A bulk donor with Rashba coupling, in an in-plane Zeeman field

In effective atomic units, H = ½p² + 0.4(σ_xp_y − σ_yp_x) − 0.2σ_x − 1/r, with Pauli matrices σ. Enclose E, the lowest level with even parity under x → −x combined with σ_x and even parity in z, in the 3D continuum.

Bounds are rounded outwards (lower ones down, upper ones up), and each ε up to which W ≥ 0 is proved is rounded down. Gaps and percentages come from the printed numbers.

Without the attraction, H₀ has the lowest band ½p² − √((0.4p_y − 0.2)² + (0.4p_x)²). At its minimum the spin lies along the field, and the energy is E₀ = −0.4²/2 − 0.2 = −0.28. Below, a label (m, spin) stands for its normalized projection on the mirror sector, so that m = 0 with ↑ has the spinor (|↑⟩ + |↓⟩)/√2.

Absorbing the coupling into a matrix gauge field costs at most (0.16 + 0.16)/2, so the diamagnetic inequality gives E ≥ −0.5 − 0.16 − 0.2 = −0.86. Giving 0.355p² to the attraction puts its lowest level in this sector, n = 1, at −0.5/0.71. Then the band of H₀ − 0.355p² starts at −0.4²/0.58 − 0.2 = −69/145. Together, E ≥ −1.1801. From above, the trial function e^(−λr) with nℓ, m, spin = 1s, 0, ↑ has ⟨H⟩ = 0.5λ² − λ − 0.2, and λ = 1 gives E ≤ −0.7.

To prove E ≥ ε, show that H − ε has no negative eigenvalue. For a share t of the kinetic energy, write H − ε = [t(p² + λ²)/2 − 1/r] + W. The bracket is diagonal in the Sturmians, which are Coulomb functions with the common exponent λ and ⟨1/r⟩ = 1. Its entries are tλn − 1, with n = radial nodes + ℓ + 1, so only the first few are negative. If W ≥ 0, then W ≥ WP(PWP)⁻¹PW for any projector P (Aronszajn), and with P on a few Sturmians that leaves a finite matrix. For one function φ, with w = ⟨s, Wφ⟩ on each Sturmian s, the determinant changes sign, so that one negative eigenvalue is lifted, if ⟨φ, Wφ⟩ + Σw²/(tλn − 1) < 0. Sturmians left out of a table have w = 0.

Take t = 0.64, λ = 1.2 and ε = −0.887. Then the band of H₀ − 0.32p² starts at −0.4²/0.72 − 0.2 = −19/45. That is at least ε + tλ²/2 = −0.4262, so W ≥ 0. For the single Sturmian φ with nℓ, m, spin = 1s, 0, ↑,
  Wφ = [0.432/r + 0.167 + 0.4(σ_xp_y − σ_yp_x) − 0.2σ_x]φ.
The table has each operator's element between s and φ at λ = 1. By scaling, w is their sum with the weights 0.167/1.2 ≈ 0.13917, 0.4 and −0.2/1.2 ≈ −0.16667, plus 0.432 for s = φ.
s (nℓ, m, spin) | overlap | σ_xp_y − σ_yp_x | σ_x | w | tλn − 1 | w²/(tλn − 1)
1s, 0, ↑ | 1 | 0 | 1 | 0.4045 | −0.232 | −0.7053
2s, 0, ↑ | −√2/2 | 0 | −√2/2 | 0.01945 | 0.536 | 7.1e-4
2p, 1, ↓ | 0 | −1 | 0 | −0.4000 | 0.536 | 0.2985
The last column and ⟨φ, Wφ⟩ = 0.4045 add up to −0.0016 < 0. That lifts the bracket's only negative entry, so E ≥ −0.887.

A mixture φ = Σ c·s does better, at t = 0.59, λ = 1.2 and ε = −0.825. Then the band of H₀ − 0.295p² starts at −0.4²/0.82 − 0.2 = −81/205. That covers ε + tλ²/2 = −0.4002. With ⟨X⟩ for ⟨s, Xφ⟩ at λ = 1.2,
  w = ⟨s, Wφ⟩ = 0.492·n·c + 0.105⟨1⟩ + 0.4⟨σ_xp_y − σ_yp_x⟩ − 0.2⟨σ_x⟩.
s (nℓ, m, spin) | c | ⟨1⟩ | ⟨σ_xp_y − σ_yp_x⟩ | ⟨σ_x⟩ | w | tλn − 1 | w²/(tλn − 1)
1s, 0, ↑ | 20 | 17.256 | −5.0000 | 17.256 | 6.2007 | −0.292 | −131.67
2s, 0, ↑ | −1 | −13.4518 | 0 | −13.4518 | 0.29392 | 0.416 | 0.208
2p, 1, ↑ | 1 | 1.6667 | 0 | 8.3333 | −0.50766 | 0.416 | 0.620
2p, 1, ↓ | 5 | 8.3333 | −20.000 | 1.6667 | −2.5383 | 0.416 | 15.488
3s, 0, ↑ | 0 | 1.0206 | 2.8868 | 1.0206 | 1.0578 | 1.124 | 0.995
3p, 1, ↑ | 0 | −0.83333 | 0 | −4.1667 | 0.74584 | 1.124 | 0.495
3p, 1, ↓ | 0 | −4.16667 | 1.41421 | −0.833333 | 0.29485 | 1.124 | 0.0773
3d, 2, ↓ | 0 | 0 | −2.0000 | 0 | −0.80000 | 1.124 | 0.569
3d, 0, ↑ | 0 | 0 | −4.0825 | 0 | −1.6330 | 1.124 | 2.3725
Here Σ cw = 110.5 and the last column sums to −110.8. Their total is negative, so E ≥ −0.825.

Now P takes all Sturmians with n ≤ N. The upper bound is Rayleigh–Ritz's in the same shells, with its own λ, and both are checked in interval arithmetic.
N | functions | λ | t | lower | upper | gap/binding | seconds, given λ
1 | 1 | 1.2 | 0.64 | −0.887 | −0.70 | 0.35 | 0.009
2 | 4 | 1.2 | 0.59 | −0.8240 | −0.8132 | 0.020 | 0.009
3 | 10 | 1.2 | 0.59 | −0.82045 | −0.81973 | 0.0013 | 0.009
5 | 35 | 1.2 | 0.59 | −0.82022271 | −0.8202209 | 3.4e-6 | 0.01
7 | 84 | 1.2 | 0.59 | −0.8202222584 | −0.8202222549 | 6.5e-9 | 0.03
The binding energy obeys 0.5402222549 ≤ E₀ − E ≤ 0.5402222584, and relative gaps use its lower end. The earlier lower bounds fall short of the best upper one by 7.4% (diamagnetic inequality), 67% (shared kinetic energy), 12% (one-function projection) and 0.88% (mixture).

Perturbation theory from −1/2 adds −0.2 at first order, and −0.16 (ℓ = 1) at second order. Its total, −0.8600, is below the best lower bound by 7.4% of the binding energy.

At N = 3 and λ = 1.2, a small t leaves more Sturmians with tλn < 1, and a large t makes W ≥ 0 fail sooner:
t | 1/(tλ) | W ≥ 0 is proved up to ε = | lower
0.06 | 13.9 | −0.3284 | none found
0.1 | 8.33 | −0.3609 | none found
0.3 | 2.78 | −0.5303 | −0.8233
0.59 | 1.41 | −0.8200 | −0.82045
0.79 | 1.05 | −1.1498 | −1.150

The best Ritz function's moments (uncertified), with the first trial's in brackets, are ⟨1/r⟩ ≈ 1.04 (1.00), ⟨r⟩ ≈ 1.43 (1.50), ⟨σ_xp_y − σ_yp_x⟩ ≈ −0.578 (0) and ⟨σ_x⟩ ≈ 0.930 (1.00). The weights of ℓ = 0, 1 and 2 are 0.8502, 0.1436 and 0.0060, with the rest at higher ℓ.

Other levels, bounded the same way:
sector | level | lower | upper | level − E ≥ | ≤
odd mirror parity, even in z | 1 | −0.53066 | −0.53065 | 0.28956 | 0.28958
even mirror parity, odd in z | 1 | −0.41675 | −0.41674 | 0.40347 | 0.40349
odd mirror parity, odd in z | 1 | −0.35060 | −0.35059 | 0.46962 | 0.46964

Varying a factor on the coupling:
factor | E₀ | binding at least | at most
0.3 | −0.2072 | 0.50405 | 0.50407
0.7 | −0.2392 | 0.52095 | 0.52096
1 | −0.28 | 0.54022 | 0.54023
1.4 | −0.3568 | 0.57144 | 0.57145